Slowest relaxation of a stirred mixture of 4 species

N particles react by
2A ⇌ 2D, k = 1 forward, 9 back
A + B ⇌ 2B, k = 2 forward, 3 back
A + B ⇌ B + C, k = 1 forward, 3 back
A + B ⇌ B + D, k = 1 forward, 3 back
A + C ⇌ 2C, k = 1 forward, 3 back
B + D ⇌ C + D, k = 1 forward, 2 back
at rates k·nn′/N, or k·n(n − 1)/N for like reactants. Bound the master equation's least nonzero decay rate Δ, over all compositions, as N → ∞.

All bounds are rounded outwards (lower ones down, upper ones up). The percentage width comes from the printed bounds.

Write dp/dt = −Hp/N. Detailed balance holds at A:B:C:D = 3:2:1:1, so H is similar to a sum of positive terms hᵢⱼ, one for each pair of particles. Two particles: H = [[2,−18], [−2,18]] on AA,DD; H = [[4,−6,−3,−3,0], [−2,6,0,0,0], [−1,0,3,0,0], [−1,0,0,4,−2], [0,0,0,−1,2]] on AB,BB,BC,BD,CD; H = [[1,−6], [−1,6]] on AC,CC; and H = 0 on any other pair. So a pair term has norm 20.

Upper bounds. The fractions obey a′ = −2a² − 4ab − ac + 3b² + 3bc + 3bd + 3c² + 18d², b′ = 2ab − 3b² − bd + 2cd, c′ = ab + ac − 3bc + bd − 3c² − 2cd, d′ = 2a² + ab − 3bd − 18d². Near an equilibrium, linear observables are eigenfunctions up to an error of order 1/√N, so each nonzero eigenvalue x of the linearized dynamics is at least Δ. Among the species present, its matrix is minus the Jacobian. For absent species it is instead minus the rate matrix of one such particle in that background, which counts as lost when a reaction leaves two of them. For example, by composition A:B:C:D,
3:0:0:1 has [[12,0,0,−36], [0,10,−2,0], [0,−1,5,0], [−12,0,0,36]]/4, x(x − 12)(4x² − 15x + 12) = 0, so Δ ≤ (15 − √33)/8 ≤ 1.157.
3:2:1:1 has [[21,−6,−9,−42], [−4,7,−2,0], [−3,−1,11,0], [−14,0,0,42]]/7, x(49x³ − 567x² + 1452x − 1050) = 0, so Δ ≤ 1.365.

Lower bounds. H² sums products of pair terms that coincide (≥ 0), share one particle (T) or are disjoint (R ≥ 0). If T + tR ≥ κH for n particles and some fixed t, averaging over the n-subsets of N particles gives T + tR(n − 3)/(N − 3) ≥ κH(N − 2)/(n − 2). For large N the left side is at most H², so Δ ≥ κ/(n − 2). For n = 3, κ is the least generalized eigenvalue away from the zero mode. On the classes of connected states on which H acts:
AAA,ADD: H = [[6,−18], [−6,18]], T = [[24,−72], [−24,72]], κ = 4
the 16 states connected to AAB: κ = −8.357
AAD,DDD: H = [[2,−54], [−2,54]], T = [[72,−1944], [−72,1944]], κ = 36
That proves nothing.
For n = 4, t = 1, κ is the least generalized eigenvalue away from the zero mode. On the classes of connected states on which H acts:
AAAA,AADD,DDDD: H = [[12,−18,0], [−12,20,−108], [0,−2,108]], T + R = [[120,−216,1944], [−144,432,−11664], [24,−216,9720]], κ² − 100κ + 864 = 0, κ = 50 − 2√409
the 30 states connected to AAAB: κ = −7.382
AAAD,ADDD: H = [[6,−54], [−6,54]], T + R = [[240,−2160], [−240,2160]], κ = 40
That proves nothing.

Lower bounds on Δ as n grows. Knabe's version uses only the n-particle gap ε and the pair term's norm, and the other columns are κ/(n − 2):
n | largest matrix | gap ε of H ≥ | Knabe (ε − 20)/(n − 2) | t = 0 | t = 1 | t = 100 | seconds
3 | 16 | 0.2692 | none | fails (≈ −8.4) | fails (≈ −8.4) | fails (≈ −8.4) | 0.02
4 | 30 | 0.7632 | none | fails (≈ −4.0) | fails (≈ −3.7) | fails (≈ −0.66) | 0.02
5 | 50 | 1.443 | none | fails (≈ −2.6) | fails (≈ −2.1) | 0.341 | 0.03
7 | 112 | 3.171 | none | fails (≈ −1.4) | fails (≈ −0.63) | 0.772 | 0.06
10 | 275 | 5.901 | none | fails (≈ −0.58) | 0.0384 | 1.03 | 0.4

So 1.03 ≤ Δ ≤ 1.157, a width of 11% of the upper bound. A worst state (uncertified) at n = 10, t = 100 has mean composition 62:7:10:21%, against 75:0:0:25% for the best equilibrium above.